Weighted Anderson clusters for the spin-(1, ½, 1) Heisenberg triangular tube

Each cell n ∈ ℤ has spins aₙ, bₙ and cₙ of lengths 1, ½ and 1 (ħ = 1), and

H = Σₙ [aₙ·aₙ₊₁ + bₙ·bₙ₊₁ + cₙ·cₙ₊₁ + 2 (aₙ·bₙ + bₙ·cₙ + aₙ·cₙ)].

Bound the ground-state energy per cell, e, by sharing each coupling among its copies in a finite cluster, equally and then optimally.

Gaps come from the printed, rounded bounds.

If the translates of K add up to H, then e is at least K's lowest level. All bounds are verified and rounded outwards. On the consecutive sites b₁, c₁, a₂, b₂, c₂, a₃ (written b₁…a₃), equal shares give

K = a₂·a₃ + b₁·b₂ + c₁·c₂ + 2 (a₂·b₂ + a₂·c₂) + b₁·c₁ + b₂·c₂.

The lowest sectors of K begin at −7.094 for total spin 0 (9 multiplets), −7.373 for 1 (21), −6.180 for 2 (21) and −4.031 for 3 (13). So e ≥ −7.373.

The lowest multiplet has ⟨b₁·c₁⟩ = −0.98 and ⟨b₂·c₂⟩ = 0.33. To first order, moving part of a positive coupling to a copy with a higher mean raises the level. Optimizing and rounding gives

K = a₂·a₃ + b₁·b₂ + c₁·c₂ + 2 a₂·b₂ + 2 b₂·c₂ + 2 a₂·c₂.

The lowest sectors of K begin at −7.091 for total spin 0, −6.672 for 1, −5.895 for 2 and −4.121 for 3. So e ≥ −7.091.

Matrix-product states of bond dimension χ give e ≤ −5.324 (χ = 2), −5.685 (χ = 4), −5.869 (χ = 8), −5.918 (χ = 16), −5.945 (χ = 32) and −5.951 (χ = 48). For 8 of the 13 clusters tried, picked by their results, the table has the lower bound with equal shares, that level's total spin, and the bound with optimized shares. A gap is the distance to −5.951 as a fraction of |e| ≈ 5.951.

cluster | spins | states | equal shares | total spin | gap | optimized | gap | time
a₁…c₂ | 6 | 324 | −7.091 | 0 | 19% | −7.091 | 19% | 0.01 s
b₁…b₃ | 7 | 648 | −7.882 | ½ | 32% | −6.875 | 16% | 0.03 s
a₁…a₃ | 7 | 972 | −6.686 | 1 | 12% | −6.663 | 12% | 0.06 s
c₁…c₃ | 7 | 972 | −6.686 | 1 | 12% | −6.663 | 12% | 0.06 s
a₁…b₃ | 8 | 1944 | −7.012 | ½ | 18% | −6.467 | 8.7% | 0.09 s
c₁…a₄ | 8 | 2916 | −6.418 | 2 | 7.8% | −6.417 | 7.8% | 0.1 s
b₁…a₄ | 9 | 5832 | −6.797 | 3/2 | 14% | −6.216 | 4.5% | 0.2 s
a₁…a₄ | 10 | 17496 | −6.296 | ½ | 5.8% | −6.182 | 3.9% | 0.7 s

So −6.182 ≤ e ≤ −5.951. The lower bound comes from the row a₁…a₄, by a separate certificate that is not printed. On a₁…b₃ optimizing gains 0.545. With the rest kept equal, reweighting aₙ·aₙ₊₁ and bₙ·bₙ₊₁ alone recovers 39% of the unrounded gain; aₙ·bₙ, bₙ·cₙ and aₙ·cₙ alone, 99% (separate gains need not add up).

On a₁…a₄, the rounded shares below, listed from left to right, prove e ≥ −6.183. This cluster's −6.182 in the table above uses the shares before rounding. At the optimum, some state of the lowest level gives all copies of a term one mean. The means are uncertified.

term | copies' means at equal shares | new shares | common mean at the optimum | trial state
aₙ·aₙ₊₁ | −1.33, −1.06, −1.39 | 0.24, 0.48, 0.28 | −1.156 | −1.066
bₙ·bₙ₊₁ | −0.48, −0.38 | 0.51, 0.49 | −0.424 | −0.374
cₙ·cₙ₊₁ | −1.18, −1.16 | 0.48, 0.52 | −1.177 | −1.067
aₙ·bₙ | 0.09, −0.09, 0.19 | 0.22, 1.14, 0.64 | −0.168 | −0.185
bₙ·cₙ | −0.51, −0.28, −0.70 | 0.19, 1.26, 0.55 | −0.226 | −0.184
aₙ·cₙ | −1.40, −1.27, −1.21 | 0.18, 1.18, 0.64 | −1.318 | −1.354

With coupling J on aₙ·bₙ, bₙ·cₙ and aₙ·cₙ, the cluster b₁…a₃ has these rounded best shares. The upper bounds use χ ≤ 16.

J | equal-share bound | shares of bₙ·cₙ | e ≥ | e ≤
0.5 | −4.999 | 0.25, 0.25 | −4.999 | −3.625
1 | −5.567 | 0, 1 | −5.567 | −4.304
3 | −9.904 | 0, 3 | −8.837 | −7.705
4 | −12.530 | 0, 4 | −10.681 | −9.574